Casimir inequalities for a spin-(1, ½) Heisenberg strip with two sites, one triangle and one square per cell

Each cell n ∈ ℤ has spins aₙ and bₙ of lengths 1 and ½ (ħ = 1), and

H = Σₙ [aₙ·bₙ + aₙ·aₙ₊₁ + aₙ·aₙ₊₂ + bₙ·bₙ₊₂].

Bound the ground-state energy per cell, e, in exact rationals by adding angular momenta.

Bounds and percentage ranges are rounded outwards (lower ends down, upper ends up), but a fraction's decimal after ≈ is rounded to the nearest. The gap and percentages come from the printed bounds.

Averaged over n, let x = ⟨aₙ·bₙ⟩, y = ⟨aₙ·aₙ₊₁⟩, z = ⟨aₙ·aₙ₊₂⟩ and u = ⟨bₙ·bₙ₊₂⟩, so that e = x + y + z + u. A block here is two groups of spins, with one coupling inside each and one between them. The pairs in a group of total length A add up to [A(A + 1) − Σs(s + 1)]/2, and groups of lengths A ≥ B have a scalar product in [−B(A + 1), AB]. A block's lowest level, averaged over its images under the lattice's symmetries, is a linear inequality on the means, and a linear program combines these.

Single bonds give x ≥ −1, y ≥ −2, z ≥ −2 and u ≥ −3/4, so e ≥ −1 − 2 − 2 − 3/4 = −23/4 = −5.75.

Blocks of three spins:
- b₃·(b₁ + a₃) ≥ −½×(3/2 + 1), so x + u ≥ −5/4 (the last optimum had −7/4).
- With a₁ + a₃ of length 0, 1 or 2, a₂·(a₁ + a₃) + 2 a₁·a₃ is at least 0 − 4 = −4, −2 − 2 = −4 or −3 + 2 = −1, so y + z ≥ −2 (was −4).
Then e = (x + u) + (y + z) ≥ −5/4 − 2 = −13/4 = −3.25. An optimal point is x = −1, y = −1, z = −1, u = −1/4.

Blocks of four spins:
- a₃·(a₁ + b₃ + a₅) ≥ −1×(5/2 + 1), so x + 2z ≥ −7/2.
- b₃·(b₁ + a₃ + b₅) ≥ −½×(2 + 1), so x + 2u ≥ −3/2.
- With a₂ + a₃ of length 0, 1 or 2, 2 (a₁ + a₄)·(a₂ + a₃) + 3 a₂·a₃ is at least 0 − 6 = −6, −6 − 3 = −9 or −12 + 3 = −9, so 7y + 4z ≥ −9 (was −11).
Then e = (3/14)(x + 2z) + (4/7)(x + u) + (3/14)(x + 2u) + (1/7)(7y + 4z) ≥ −3/4 − 5/7 − 9/28 − 9/7 = −43/14 ≈ −3.0714. An optimal point is x = −1, y = −4/7, z = −5/4, u = −1/4. Such blocks of five or six gain nothing in x, y, z and u alone.

Bring in the uncoupled p = ⟨aₙ·aₙ₊₃⟩ and q = ⟨aₙ·aₙ₊₄⟩, which must cancel in the end:
- With a₁ + a₂ + a₄ + a₅ of length 0, 1, 2, 3 or 4, 3 a₃·(a₁ + a₂ + a₄ + a₅) + a₁·a₂ + a₁·a₄ + a₁·a₅ + a₂·a₄ + a₂·a₅ + a₄·a₅ is at least −4, −9, −10, −10 or −9, so 8y + 7z + 2p + q ≥ −10.
- With a₁ + a₂ of length 0, 1 or 2, −2 a₅·(a₁ + a₂) + a₁·a₂ is at least 0 − 2 = −2, −2 − 1 = −3 or −4 + 1 = −3, so y − 2p − 2q ≥ −3.
- a₁·a₄ ≤ 1×1, so p ≤ 1.
Then e = (3/34)(x + 2z) + (14/17)(x + u) + (3/34)(x + 2u) + (2/17)(8y + 7z + 2p + q) + (1/17)(y − 2p − 2q) − (2/17)p ≥ −21/68 − 35/34 − 9/68 − 20/17 − 3/17 − 2/17 = −50/17 ≈ −2.9412. An optimal point is x = −1, y = −15/34, z = −5/4, u = −1/4, p = 1, q = 19/68.

Bring in the uncoupled r = ⟨aₙ·bₙ₊₁ + bₙ·aₙ₊₁⟩/2 and t = ⟨aₙ·bₙ₊₂ + bₙ·aₙ₊₂⟩/2, which must cancel in the end:
- With a₁ + a₂ + b₃ + a₄ + a₅ of length ½, 3/2, 5/2, 7/2 or 9/2, 7 a₃·(a₁ + a₂ + b₃ + a₄ + a₅) + 2 (a₁·a₂ + a₁·b₃ + a₁·a₄ + a₁·a₅ + a₂·b₃ + a₂·a₄ + a₂·a₅ + b₃·a₄ + b₃·a₅ + a₄·a₅) is at least −15, −45/2, −49/2, −49/2 or −45/2, so 7x + 18y + 16z + 4p + 2q + 4r + 4t ≥ −49/2.
- With a₁ + b₃ + a₅ of length ½, 3/2 or 5/2, 5 a₃·(a₁ + b₃ + a₅) + 2 (a₁·b₃ + a₁·a₅ + b₃·a₅) is at least −5 − 4 = −9, −25/2 − 1 = −27/2 or −35/2 + 4 = −27/2, so 5x + 10z + 2q + 4t ≥ −27/2.
- With b₁ + a₃ of length ½ or 3/2, 3 b₃·(b₁ + a₃) + b₁·a₃ is at least −9/4 − 1 = −13/4 or −15/4 + 1/2 = −13/4, so 3x + 3u + t ≥ −13/4.
- With a₁ + a₂ + a₄ + a₅ of length 0, 1, 2, 3 or 4, −6 b₃·(a₁ + a₂ + a₄ + a₅) + a₁·a₂ + a₁·a₄ + a₁·a₅ + a₂·a₄ + a₂·a₅ + a₄·a₅ is at least −4, −6, −7, −7 or −6, so 2y + z + 2p + q − 12r − 12t ≥ −7.
- With a₁ + a₂ and b₃ + a₅ of lengths (0, ½), (0, 3/2), (1, ½), (1, 3/2), (2, ½) or (2, 3/2), −4 (a₁ + a₂)·(b₃ + a₅) + 3 a₁·a₂ + 2 b₃·a₅ is at least −8, −5, −7, −8, −3 or −8, so 3y − 4p − 4q − 4r − 2t ≥ −8.
- With a₁ + b₂ of length ½ or 3/2, −3 a₄·(a₁ + b₂) + 2 a₁·b₂ is at least −3/2 − 2 = −7/2 or −9/2 + 1 = −7/2, so −3p + 2r − 3t ≥ −7/2.
Then e = (334/6839)(7x + 18y + 16z + 4p + 2q + 4r + 4t) + (39/1954)(5x + 10z + 2q + 4t) + (863/1954)(x + 2u) + (38/977)(3x + 3u + t) + (130/6839)(2y + z + 2p + q − 12r − 12t) + (135/1954)(y − 2p − 2q) + (9/1954)(3y − 4p − 4q − 4r − 2t) + (25/977)(−3p + 2r − 3t) ≥ −1169/977 − 1053/3908 − 2589/3908 − 247/1954 − 130/977 − 405/1954 − 36/977 − 175/1954 = −2659/977 ≈ −2.7216. An optimal point is x = −1835/1954, y = −731/1954, z = −1102/977, u = −274/977, p = 3489/3908, q = 821/1954, r = 395/1954, t = 1597/3908.

All two-group blocks of up to six among nine consecutive spins (ordered a₁, b₁, a₂, …), with 13 unknowns, give e ≥ −2.6957 from 12 inequalities, a separate certificate that is not printed. The uncoupled p, q, r and t were picked with hindsight, by trying subsets of the means in this program's certificate.

From above, take products of blocks in which two groups at full length are coupled to their least total spin. The projection theorem gives the moments, and a bond between blocks has their product. Periods of 1, 2, 3 and 4 cells were searched.
- Single spins, repeated every four cells: point a₁, b₂, b₃, a₄ up and b₁, a₂, a₃, b₄ down. Then x = −1/2, y = (−2×1 + 2×1)/4 = 0, z = −1 and u = −1/4, so e ≤ −7/4 = −1.75.
- Pairs: nothing lower was found.
- Up to four spins, repeated every four cells: couple a₁ + b₃ (spin 3/2) with b₁ + a₃ (spin 3/2) to a singlet, so that, for example, ⟨a₁·a₃⟩ = −5/3, ⟨b₁·b₃⟩ = −5/12 and ⟨a₁·b₁⟩ = −5/6; likewise a₂ + b₄ with b₂ + a₄. Then x = −5/6, y = 0, z = (−2×5/3 + 2×0)/4 = −5/6 and u = (−2×5/12 + 2×0)/4 = −5/24, so e ≤ −15/8 = −1.875.

Numerically, weighted clusters of 10 spins certify e ≥ −2.629 (1 s for the best cluster tried), and a matrix-product state of bond dimension 32 certifies e ≤ −2.388 (2 s). The gap between the rational bounds −2.6957 (from all two-group blocks) and −15/8 is 0.821, about 34% of |e| ≈ 2.388. By the numerical bounds, the rational lower bound's own error is 8 to 38% of that gap.

The matrix-product state has x = −0.724, y = −0.209, z = −1.140, u = −0.316, p = 0.280, q = 0.567, r = 0.061 and t = 0.420 (uncertified). Its excess over −2659/977, which includes its own error, is the sum of each inequality's slack times its multiplier:

inequality | slack | multiplier | product
7x + 18y + 16z + 4p + 2q + 4r + 4t ≥ −49/2 | 1.608 | 334/6839 | 0.079
5x + 10z + 2q + 4t ≥ −27/2 | 1.294 | 39/1954 | 0.026
x + 2u ≥ −3/2 | 0.144 | 863/1954 | 0.064
3x + 3u + t ≥ −13/4 | 0.550 | 38/977 | 0.021
2y + z + 2p + q − 12r − 12t ≥ −7 | 0.797 | 130/6839 | 0.015
y − 2p − 2q ≥ −3 | 1.097 | 135/1954 | 0.076
3y − 4p − 4q − 4r − 2t ≥ −8 | 2.901 | 9/1954 | 0.013
−3p + 2r − 3t ≥ −7/2 | 1.522 | 25/977 | 0.039

These products, from the rounded means, add up to 0.333.

With coupling J on the u bonds, e = x + y + z + Ju. Keep to coupled pairs. Other blocks then matter too:
- a₃·(a₁ + a₅) ≥ −1×(2 + 1), so z ≥ −3/2.
- b₃·(b₁ + b₅) ≥ −½×(1 + 1), so u ≥ −1/2.

J | optimal x, y, z, u | e ≥
0 to 11/7 | −1, −4/7, −5/4, −1/4 | −79/28 − (1/4)J
11/7 to 4 | −1/2, −3/7, −3/2, −1/2 | −17/7 − (1/2)J